H₄³⁺ as an irregular planar cluster, lowest π state: a lower bound from the local energy, built term by term

An electron moves around these fixed nuclei, with positions (x, y, z) in bohr:
  1: charge 1 at (−2, 0.1, 0)
  2: charge 1 at (0.2, −1.2, 0)
  3: charge 1 at (−0.1, 0.8, 0)
  4: charge 1 at (1.9, 0.3, 0)
E is the lowest level that is odd in z. In atomic units, without the constant repulsion between the nuclei, H = −∇²/2 + V, where V is the sum over the nuclei of −(charge)/(distance from the nucleus). The lowest such state is χ = z times a positive function, as it has no nodes beyond those that its symmetry forces. Since ∇²χ = 0, ∇²(χf) = χΔf, where Δf = ∇²f + 2∇χ·∇f/χ.
A variational calculation with many Gaussians gives E ≈ −1.1492 (computed). The task is to prove a lower bound without a basis set.

Terms that are alike share a coefficient, and are written as sums:
  Σ is over all the nuclei
  Σ_A is over nucleus 1
  Σ_B is over nucleus 2
  Σ_C is over nucleus 3
  Σ_D is over nucleus 4
  Σ_K is over the pair (1, 3), 2.0 apart
  Σ_L is over the pair (2, 3), 2.0 apart
  Σ_M is over the pair (3, 4), 2.1 apart
  Σ_N is over the pair (2, 4), 2.3 apart
  Σ_O is over the pair (1, 2), 2.6 apart
  Σ_T is over the triple (2, 3, 4)
  Σ_U is over the triple (1, 2, 3)
Inside a sum, a, b and d are the electron's distances from the first, second and third nucleus. So |∇a| = 1 and Δa = 4/a, and c = ∇a·∇b is the cosine of the angle between the directions to the two nuclei. Also r² = x² + y² + z².

The local energy of φ = χ exp(−S) is
  W = Hφ/φ = V + ΔS/2 − |∇S|²/2.
For any state ψ of this symmetry, integration by parts gives ⟨ψ|H − W|ψ⟩ = ∫|∇ψ − ψ∇φ/φ|²/2 ≥ 0, so E ≥ inf W (Barta's inequality). Here S must be finite inside the region. It may have cusps, but no kink across a surface, which would add a delta function to W. W is concave in the coefficients of S, so optimizing them is a convex problem with one constraint for each configuration, and only a few constraints are active. Adding a multiple of f to S changes W at the rate Δf/2 − ∇S·∇f. It can raise the best bound by at most its coefficient times the sum of these rates, weighted by the active constraints' Lagrange multipliers. Limits are for ε → 0⁺. Where W diverges, the constraint is that its leading coefficient is not negative, and the rates are those of that coefficient. The rates use the printed coefficients. Multipliers and optimized values are only computed. The multipliers add up to 1, apart from those where W diverges, and negligible ones are left out. “Proved” means that W ≥ the bound was verified for all configurations by interval arithmetic on boxes, with 1/r as a coordinate far away, and with each pole bounded through its coefficient. Proved bounds are rounded down, and the gaps and their percentages come from the bounds and E as printed.

Start with S = α Σ_A(a) + β Σ_B(a) + γ Σ_C(a) + δ Σ_D(a), a product of orbitals on all the nuclei. W's poles at the nuclei must not be negative, so α ≥ 1/2, β ≥ 1/2, γ ≥ 1/2 and δ ≥ 1/2. But far away all the ∇a are parallel, so |∇S|² tends to at least 4, and the best bound is only −2. S needs each cusp only near its own nucleus.

Each new term comes from a scan of simple ones, with additive constants sized from the variational calculation. Every candidate in turn is added, with all the coefficients roughly optimized, and one is picked by how close its bound comes to the computed E, with a penalty for a long formula. The other candidates shown are sampled afterwards, favouring those that gain, but leaving out any that beat it or nearly tie. Pairs of the candidates shown are tried too, though some may be skipped. A pair is kept only if it looks clearly better than those tried that include the term picked and have no tiny coefficient. The search also tries dropping a term that it added earlier, or changing any additive constant in it. These tries are reported only when they are adopted.

Round 1. About 310 candidates are tried for a term ηf, including these:
  f = Σ_B(√(3 + a²)), Δf = Σ_B(5/√(3 + a²) − a²/((3 + a²)√(3 + a²))).
  f = Σ_K(ln(10 + (a − b)²)), Δf = Σ_K(8(a − b)/(a(10 + (a − b)²)) − 8(a − b)/(b(10 + (a − b)²)) + 4(1 − c)/(10 + (a − b)²) + 8(a − b)²(c − 1)/(10 + (a − b)²)²).
  f = ln(Σ(exp(−0.6a))), for which, with m for the sum, ∇m = Σ((−0.6 exp(−0.6a))∇a), Δm = Σ((0.36 − 2.4/a) exp(−0.6a)) and Δf = Δm/m − |∇m|²/m².
  f = y²/√(3 + r²), Δf = −9y²/((3 + r²)√(3 + r²)) + 3r²y²/((3 + r²)²√(3 + r²)) + 2/√(3 + r²).
  f = y²/√(1 + r²), Δf = −9y²/((1 + r²)√(1 + r²)) + 3r²y²/((1 + r²)²√(1 + r²)) + 2/√(1 + r²).
  f = Σ_O((a − b)³), Δf = Σ_O(−12a²/b + 48a + 12b²/a − 48b − 12ac + 12bc).
With all the coefficients optimized again:
  f | best η | bound
  Σ_B(√(3 + a²)) | −0.28 | −1.668
  Σ_K(ln(10 + (a − b)²)) | −0.77 | −1.512
  ln(Σ(exp(−0.6a))) | −1.1 | −1.173
  y²/√(3 + r²) | no gain (meaning under about 1% of what is left to gain)
  y²/√(1 + r²) | no gain
  Σ_O((a − b)³) | no gain
Keep ln(Σ(exp(−0.6a))), so that S = α Σ_A(a) + β Σ_B(a) + γ Σ_C(a) + δ Σ_D(a) + η ln(Σ(exp(−0.6a))).
With η = −1.05, δ = 0.15, γ = 0.227, β = 0.19 and α = 0.135, E ≥ −1.175 is proved, which leaves a gap of 0.026 to the computed E.
At the optimum, the active constraints are:
  (1) (−0.08, −0.04, 1.76), 2.0 from nucleus 3: multiplier 0.5
  (2) (1.58, −1.66, 0.03), 1.5 from nucleus 2: multiplier 0.24
  (3) (−0.9, 1.9, 0), 1.4 from nucleus 3: multiplier 0.24
  (4) (−2.8, 0.2, 0), 0.81 from nucleus 1: multiplier 0.02

Round 2. About 240 candidates are tried for a term ζf, including these:
  f = √(10 + r²), Δf = 5/√(10 + r²) − r²/((10 + r²)√(10 + r²)).
  f = Σ_T(1/(a + b + d)).
  f = Σ_M((a − b)²/(a + b)²), Δf = Σ_M(8(a − b)/(a(a + b)²) − 8(a − b)/(b(a + b)²) + 4(1 − c)/(a + b)² − 8(a − b)²/(a(a + b)³) − 8(a − b)²/(b(a + b)³) + 12(1 + c)(a − b)²/(a + b)⁴).
  f = Σ_O(1/(3 + ab)), Δf = Σ_O(−4a/(b(3 + ab)²) − 4b/(a(3 + ab)²) − 2c/(3 + ab)² + 2a²/(3 + ab)³ + 2b²/(3 + ab)³ + 4abc/(3 + ab)³).
With all the coefficients optimized again:
  f | rates at (1), (2), (3), (4) | weighted sum | best ζ | bound
  √(10 + r²) | 0.15, −0.064, −0.012, −0.32 | 0.050 | 0.35 | −1.1591
  Σ_T(1/(a + b + d)) | 0.017, 0.018, 0.024, 0.024 | 0.019 | 0.37 | −1.1671
  Σ_M((a − b)²/(a + b)²) | 0.040, −0.018, −0.021, 0.016 | 0.011 | no gain
  Σ_O(1/(3 + ab)) | 0.014, 0.020, 0.020, −0.045 | 0.016 | 0.15 | −1.1717
Keep √(10 + r²), so that S = α Σ_A(a) + β Σ_B(a) + γ Σ_C(a) + δ Σ_D(a) + η ln(Σ(exp(−0.6a))) + ζ√(10 + r²).
With ζ = 0.35, η = −1.36, δ = 0.05, γ = 0.113, β = 0.089 and α = 0.04, E ≥ −1.1594 is proved, which leaves a gap of 0.010.
At the optimum, the active constraints are:
  (1) (2, −1.7, 0), 1.9 from nucleus 2: multiplier 0.33
  (2) (−0.59, −0.08, 0.97), 1.4 from nucleus 3: multiplier 0.33
  (3) (−1.2, 2.2, 0), 1.8 from nucleus 3: multiplier 0.22
  (4) (−0.8, 3.2, 0), 2.5 from nucleus 3: multiplier 0.12

Round 3. About 240 candidates are tried for a term κf, including these:
  f = Σ_C(1/(1 + a²)), Δf = Σ_C(8a²/(1 + a²)³ − 10/(1 + a²)²).
  f = Σ_N(1/(a² + b²)), Δf = Σ_N(−20/(a² + b²)² + 8a²/(a² + b²)³ + 8b²/(a² + b²)³ + 16abc/(a² + b²)³).
  f = Σ_U(abd/(a + b + d)²).
  f = Σ_L((a − b)³), Δf = Σ_L(−12a²/b + 48a + 12b²/a − 48b − 12ac + 12bc).
  f = Σ_K(1/(a + b)), Δf = Σ_K(−4/(a(a + b)²) − 4/(b(a + b)²) + 4(1 + c)/(a + b)³).
  f = ln(Σ(1/(1 + a)⁴)), for which, with m for the sum, ∇m = Σ((−4/(1 + a)⁵)∇a), Δm = Σ(20/(1 + a)⁶ − 16/(a(1 + a)⁵)) and Δf = Δm/m − |∇m|²/m².
With all the coefficients optimized again:
  f | rates at (1), (2), (3), (4) | weighted sum | best κ | bound
  Σ_C(1/(1 + a²)) | 0.047, −0.055, 0.13, 0.093 | 0.037 | 0.028 | −1.1584
  Σ_N(1/(a² + b²)) | 0.046, 0.0058, 0.018, 0.014 | 0.023 | no gain
  Σ_U(abd/(a + b + d)²) | −0.025, 0.024, −0.021, −0.068 | −0.013 | −0.14 | −1.1583
  Σ_L((a − b)³) | 2.1, 1.4, −6.2, −4.3 | −0.73 | −0.00029 | −1.1590
  Σ_K(1/(a + b)) | 0.029, −0.10, 0.046, 0.046 | −0.0078 | no gain
  ln(Σ(1/(1 + a)⁴)) | 0.47, −0.17, 0.49, 0.72 | 0.29 | 0.014 | −1.1555
Keep ln(Σ(1/(1 + a)⁴)), so that S = α Σ_A(a) + β Σ_B(a) + γ Σ_C(a) + δ Σ_D(a) + η ln(Σ(exp(−0.6a))) + ζ√(10 + r²) + κ ln(Σ(1/(1 + a)⁴)).
With κ = 0.014, ζ = 0.33, η = −1.371, δ = 0.0542, γ = 0.1198, β = 0.093 and α = 0.0436, E ≥ −1.1556 is proved, which leaves a gap of 0.0064.
At the optimum, the active constraints are:
  (1) (−0.4, 0.1, 1.2), 1.4 from nucleus 3: multiplier 0.4
  (2) (1.9, −1.7, 0), 1.8 from nucleus 2: multiplier 0.29
  (3) (0, −0.1, 3.6), 3.7 from nucleus 3: multiplier 0.21
  (4) (−0.9, 1.7, 0), 1.2 from nucleus 3: multiplier 0.1
  (5) (1.9 + ε, 0.3, 0), on nucleus 4: εW → 2δ − 0.73η − 7.83κ − 1 (to three digits), multiplier 0.022
  (6) (ε − 2, 0.1, 0), on nucleus 1: εW → 2α − 0.746η − 7.84κ − 1 (to three digits), multiplier 0.0095

Round 4. About 230 candidates are tried for a term νf, including these:
  f = xy/(10 + r²)², Δf = 24r²xy/(10 + r²)⁴ − 36xy/(10 + r²)³.
  f = Σ_M(ln(10 + (a − b)²)), Δf = Σ_M(8(a − b)/(a(10 + (a − b)²)) − 8(a − b)/(b(10 + (a − b)²)) + 4(1 − c)/(10 + (a − b)²) + 8(a − b)²(c − 1)/(10 + (a − b)²)²).
  f = Σ_O((a − b)²), Δf = Σ_O(20 − 8a/b − 8b/a − 4c).
  f = y/(1 + r²), Δf = 8r²y/(1 + r²)³ − 14y/(1 + r²)².
  f = Σ_N(ab/(a + b)), Δf = Σ_N(4a/(b(a + b)) + 4b/(a(a + b)) + 2c/(a + b) − 2a(3 + c)/(a + b)² − 2b(3 + c)/(a + b)² + 4ab(1 + c)/(a + b)³).
  f = Σ_D(ln(1 + a²)), Δf = Σ_D(10/(1 + a²) − 4a²/(1 + a²)²).
One more from the sample is left out, because its weighted sum of rates is unreliable.
With all the coefficients optimized again:
  f | rates at (1), (2), (3), (4), (5), (6) | weighted sum | best ν | bound
  xy/(10 + r²)² | 0.00049, 0.012, −0.0000018, 0.013, 0, 0 | 0.0050 | 0.24 | −1.1545
  Σ_M(ln(10 + (a − b)²)) | −0.041, −0.12, 0.031, −0.23, −0.58, 0 | −0.080 | −0.015 | −1.1549
  Σ_O((a − b)²) | 1.8, −3.7, 0.45, −1.3, 0, −10 | −0.48 | −0.0015 | −1.1551
  y/(1 + r²) | −0.039, 0.039, −0.00066, −0.18, 0, 0 | −0.022 | −0.0048 | −1.1554
  Σ_N(ab/(a + b)) | 0.13, −0.028, −0.35, −0.19, 2.0, 0 | −0.0046 | no gain
  Σ_D(ln(1 + a²)) | 0.037, 0.012, −0.35, −0.20, 0, 0 | −0.075 | −0.016 | −1.1550
Keep xy/(10 + r²)², so that S = α Σ_A(a) + β Σ_B(a) + γ Σ_C(a) + δ Σ_D(a) + η ln(Σ(exp(−0.6a))) + ζ√(10 + r²) + κ ln(Σ(1/(1 + a)⁴)) + νxy/(10 + r²)².
With ν = 0.24, κ = 0.013, ζ = 0.33, η = −1.35, δ = 0.058, γ = 0.121, β = 0.0944 and α = 0.0486, E ≥ −1.1547 is proved, which leaves a gap of 0.0055.
At the optimum, the active constraints with the largest multipliers are:
  (1) (−0.38, 0.04, 1.16), 1.4 from nucleus 3: multiplier 0.39
  (2) (2, −1.8, 0), 1.9 from nucleus 2: multiplier 0.19
  (3) (0, 3.5, 0), 2.7 from nucleus 3: multiplier 0.14
  (4) (−1.5, −2.2, 0), 2.0 from nucleus 2: multiplier 0.13

Round 5. About 230 candidates are tried for a term τf, including these:
  f = Σ_C(√(1 + a²)), Δf = Σ_C(5/√(1 + a²) − a²/((1 + a²)√(1 + a²))).
  f = Σ_L(ln(10 + (a − b)²)), Δf = Σ_L(8(a − b)/(a(10 + (a − b)²)) − 8(a − b)/(b(10 + (a − b)²)) + 4(1 − c)/(10 + (a − b)²) + 8(a − b)²(c − 1)/(10 + (a − b)²)²).
  f = Σ_M(ln(1 + (a − b)²)), Δf = Σ_M(8(a − b)/(a(1 + (a − b)²)) − 8(a − b)/(b(1 + (a − b)²)) + 4(1 − c)/(1 + (a − b)²) + 8(a − b)²(c − 1)/(1 + (a − b)²)²).
  f = ln(Σ(1/(2 + a²))), for which, with m for the sum, ∇m = Σ((−2a/(2 + a²)²)∇a), Δm = Σ(8a²/(2 + a²)³ − 10/(2 + a²)²) and Δf = Δm/m − |∇m|²/m².
  f = Σ_D(a²/(2 + a)), Δf = Σ_D(10/(2 + a) − 8a/(2 + a)² + 2a²/(2 + a)³).
With all the coefficients optimized again:
  f | best τ | bound
  Σ_C(√(1 + a²)) | no gain
  Σ_L(ln(10 + (a − b)²)) | −0.014 | −1.1544
  Σ_M(ln(1 + (a − b)²)) | −0.00020 | −1.1544
  ln(Σ(1/(2 + a²))) | 0.045 | −1.1538
  Σ_D(a²/(2 + a)) | no gain
Keep ln(Σ(1/(2 + a²))), so that S = α Σ_A(a) + β Σ_B(a) + γ Σ_C(a) + δ Σ_D(a) + η ln(Σ(exp(−0.6a))) + ζ√(10 + r²) + κ ln(Σ(1/(1 + a)⁴)) + νxy/(10 + r²)² + τ ln(Σ(1/(2 + a²))).
With τ = 0.04, ν = 0.23, κ = 0.017, ζ = 0.28, η = −1.382, δ = 0.062, γ = 0.1403, β = 0.108 and α = 0.052, E ≥ −1.154 is proved, which leaves a gap of 0.0048.
At the optimum, the active constraints with the largest multipliers are:
  (1) (−0.58, −0.16, 1.35), 1.7 from nucleus 3: multiplier 0.385
  (2) (0, −0.1, 3.8), 3.9 from nucleus 3: multiplier 0.26
  (3) (0.5, 1.8, 0), 1.2 from nucleus 3: multiplier 0.14
  (4) (1.5, −1.4, 0), 1.3 from nucleus 2: multiplier 0.13

Round 6. About 230 candidates are tried for a term ξf, including these:
  f = Σ_L(ln(10 + ab)), Δf = Σ_L(4a/(b(10 + ab)) + 4b/(a(10 + ab)) + 2c/(10 + ab) − a²/(10 + ab)² − b²/(10 + ab)² − 2abc/(10 + ab)²).
  f = Σ_L(1/(a + b)), Δf = Σ_L(−4/(a(a + b)²) − 4/(b(a + b)²) + 4(1 + c)/(a + b)³).
  f = Σ_N(ab/(a + b)).
  f = Σ_M(ln(10 + (a − b)²)).
With all the coefficients optimized again:
  f | best ξ | bound
  Σ_L(ln(10 + ab)) | 0.036 | −1.1534
  Σ_L(1/(a + b)) | 0.046 | −1.1530
  Σ_N(ab/(a + b)) | no gain
  Σ_M(ln(10 + (a − b)²)) | no gain
Keep Σ_L(1/(a + b)), so that S = α Σ_A(a) + β Σ_B(a) + γ Σ_C(a) + δ Σ_D(a) + η ln(Σ(exp(−0.6a))) + ζ√(10 + r²) + κ ln(Σ(1/(1 + a)⁴)) + νxy/(10 + r²)² + τ ln(Σ(1/(2 + a²))) + ξ Σ_L(1/(a + b)).
With ξ = 0.046, τ = 0.04, ν = 0.23, κ = 0.016, ζ = 0.26, η = −1.36, δ = 0.068, γ = 0.1487, β = 0.1165 and α = 0.058, E ≥ −1.1532 is proved, which leaves a gap of 0.0040.

In all, S = 0.058 Σ_A(a) + 0.1165 Σ_B(a) + 0.1487 Σ_C(a) + 0.068 Σ_D(a) − 1.36 ln(Σ(exp(−0.6a))) + 0.26√(10 + r²) + 0.016 ln(Σ(1/(1 + a)⁴)) + 0.23xy/(10 + r²)² + 0.04 ln(Σ(1/(2 + a²))) + 0.046 Σ_L(1/(a + b))
gives E ≥ −1.1532. The gap is 0.35% of the binding energy, −E.